Rydberg blockade on a 17-site patch of the kagome lattice, at detuning Δ = 4

17 atoms sit on a triangular grid of spacing 1 (dots are empty):
   .   1   .   2   .
 3   4   5   6   7   8
   9   .  10   .   .
11  12  13  14   .   .
   .  15   .   .   .
 .  16  17   .   .   .
A radius of 1.9 blockades 42 pairs. No such pair may be doubly excited. In units of half the Rabi frequency, H = −Σ σˣᵢ − Δk on the allowed configurations, where k counts excited atoms and Δ = 4. Bound the lowest energy E₀.

Bounds, including those on Hψ/ψ, ⟨k⟩ and the cliques' levels, are rounded outwards (lower ones down, upper ones up). Widths come from the printed bounds.

Keeping the blockade only inside the cliques {1,5,6}, {2,7,8}, {3,4,9}, {10,13,14}, {11,12,15}, {16,17} enlarges the space, which can only lower the energy. Each clique is then a superatom whose drive grows as √size, with lowest level −(4 + √(16 + 4×3))/2 > −4.646 and −(4 + √(16 + 4×2))/2 > −4.45, so E₀ ≥ −5×4.646 − 4.45 = −27.68.

Off-diagonal elements are ≤ 0, so E₀ ≥ min Hψ/ψ for any ψ > 0 (Barta). The N(k) configurations with k excitations leave at most F(k) atoms free to be excited. Take ψ = 1.6ᵏ. Then Hψ/ψ (last column) is lowest for an excited set that leaves the most free:
k | N | such a set | its free atoms | F | −k/1.6 − 4k − 1.6F ≥
0 | 1 | {} | {1…17} | 17 | −27.2
1 | 17 | {8} | {1,3,4,5,6,9…17} | 14 | −27.03
2 | 94 | {8,16} | {1,3,4,5,6,9,10,11,13,14} | 10 | −25.25
3 | 210 | {7,14,17} | {1,3,4,5,9,11,12} | 7 | −25.08
4 | 190 | {3,12,14,17} | {2,5,7,8} | 4 | −24.9
5 | 63 | {3,5,12,14,17} | {7,8} | 2 | −26.33
6 | 3 | {3,5,7,12,14,17} | {} | 0 | −27.75
So this ψ gives E₀ ≥ −27.75. From above, ψ = 12ᵏ weights the rows by N×144ᵏ, mostly k = 5 (12.7%) and k = 6 (87.0%). The unrounded weights give ⟨k⟩ ≥ 5.867, so E₀ ≤ −(4 + 2/12)⟨k⟩ ≤ −24.44.

Now let ψ be any function of k. Barta gives E₀ ≥ −26.73 if every ratio r(k) = ψ(k+1)/ψ(k) has F(k)r(k) ≤ 26.73 − 4k − k/r(k−1). Rounding each down:
  r(0) = 26.73/17 → 1.572
  r(1) = (26.73 − 4 − 1/1.572)/14 → 1.578
  r(2) = (26.73 − 8 − 2/1.578)/10 → 1.746
  r(3) = (26.73 − 12 − 3/1.746)/7 → 1.858
  r(4) = (26.73 − 16 − 4/1.858)/4 → 2.144
  r(5) = (26.73 − 20 − 5/2.144)/2 → 2.198
and finally 26.73 − 24 − 6/2.198 ≈ 0.00025 ≥ 0. This is a tridiagonal eigenproblem with squared off-diagonals (k+1)F(k) = 17, 28, 30, 28, 20, 12. Rayleigh's upper bound replaces F(k) by its mean (k+1)N(k+1)/N(k), giving 17, 2²×94/17 ≈ 22.1, 3²×210/94 ≈ 20.1, 4²×190/210 ≈ 14.5, 5²×63/190 ≈ 8.29, 6²×3/63 ≈ 1.71.

Barta's and Rayleigh's bounds, each optimized separately, with parameters counted after symmetry and widths relative to the 1.6332 that driving provably gains below −24:
  ψ(k), from the two tridiagonal eigenvalues (6 parameters): [−26.7291, −24.5099], 136%
  a factor per excited atom (17 parameters, 0.1 s): [−27.0612, −25.6331], 87%
  × a function of k (22 parameters, 0.1 s): [−25.9032, −25.6331], 17%
  × a factor per free atom (38 parameters, 0.5 s): [−25.6497, −25.6332], 1.0%
  × pair factors at distance 2 in the blockade graph (90 parameters, 3 s): [−25.6345, −25.6332], 0.080%
  eigenvector (all 578 configurations): [−25.6333, −25.6332]

Eigenvectors also give E₀ ≥ −24.2281 at Δ = 3.75 and −27.048 at 4.25. By concavity in Δ, the ground state's ⟨k⟩ lies between 4(25.6332 − 24.2281) = 5.6204 and 4(27.048 − 25.6332) = 5.6592. So a measurement finds one of the 3 maximum independent sets with probability ≥ ⟨k⟩ − 5 ≥ 0.6204 (numerically 0.69).